An electron outside a charged metal sphere

The sphere has radius a = 3 and charge 1, and the electron has ℓ = 2. At height z, with the centrifugal term included, v = 0.25/z − 0.25/(z + 6) − 4.5/(z + 3)² + 1/(z + 3). In atomic units H = −½ d²/dz² + V on the continuum z > 0, with a hard wall at 0 and V = −v. Enclose E, the lowest level.

Bounds are rounded outwards (lower ones down, upper ones up). Gaps and percentages come from the printed numbers.

Near 0, v ≈ 0.25/z − 5/24, and far out v ≈ 1/(z + 3) − 3/(z + 3)² + 13.5/(z + 3)⁴.

The positive function ψ = z (z + 0.055)^(−0.01265) exp(−0.18z) has
  Hψ/ψ = V − 0.0162 + 0.41/z − 0.232277/(z + 0.055) − 0.00640501125/(z + 0.055)².
Interval arithmetic shows that this exceeds −0.063 everywhere, so by Barta's theorem E does too.
Some values, each from the unrounded v:
z | z·v | V | Hψ/ψ
0.2 | 0.217 | −1.08 | −0.0583
0.8 | 0.182 | −0.227 | −0.0114
2 | 0.228 | −0.114 | −0.0395
4 | 0.354 | −0.0885 | −0.0599
6 | 0.458 | −0.0764 | −0.0628
8 | 0.537 | −0.0671 | −0.0610
10 | 0.597 | −0.0597 | −0.0580
20 | 0.757 | −0.0379 | −0.0452
40 | 0.865 | −0.0216 | −0.0334

Temple's E ≥ ⟨H⟩ − variance/(ρ − ⟨H⟩) needs a floor ρ under all but one level. Counting nodes in a staircase below V gives ρ = −0.0322. The trial φ = z exp(−0.25z) has Hφ = z (−0.03125)exp(−0.25z) + (V + 0.25/z)φ, so ⟨H⟩ ≈ 0.03125 − 0.08473 = −0.05348, the first term being kinetic, with variance 5.44e-4. Subtracting 5.44e-4/0.0213 gives E ≥ −0.080.

Lehmann's and Ritz's bounds from z (1 + (α − 0.25)z)exp(−αz), with a geometric sequence of α chosen afresh in each row. The moments (uncertified) are Ritz's, and the variance is that of the mixture with the highest Temple bound. Gaps are relative to the binding at the best upper bound.
functions | first α | ratio | ⟨z⟩ | ⟨v⟩ | variance | lower | upper | gap/binding | seconds, given the α
1 | 0.25 | – | 6.00 | 0.0847 | 5.4e-4 | −0.080 | −0.053 | 0.47 | 0.008
2 | 0.24 | 2 | 7.58 | 0.0742 | 5.0e-6 | −0.05710 | −0.05690 | 0.0035 | 0.01
3 | 0.24 | 2 | 7.53 | 0.0744 | 4.8e-7 | −0.056935 | −0.056916 | 3.3e-4 | 0.01
5 | 0.3 | 1.3 | 7.51 | 0.0745 | 5.1e-8 | −0.0569217 | −0.0569198 | 3.3e-5 | 0.02
8 | 0.2 | 1.3 | 7.51 | 0.0745 | 6.5e-10 | −0.056919952 | −0.056919925 | 4.7e-7 | 0.02

So −0.056919952 ≤ E ≤ −0.056919925. Half of the variance comes from z < 1.2 with one function, and from z < 2.9 with 8. Relative to the binding energy, the earlier lower bound falls short of the best upper one by 11% (Barta). The state is bound by about 1550 meV, 0.40 nm above the wall on average.

Varying a:
a | lower | upper
1.05 | −0.055791 | −0.055785
2.1 | −0.056512 | −0.056511
3 | −0.056920 | −0.056919
4.2 | −0.056727 | −0.056726
8.4 | −0.052985 | −0.052984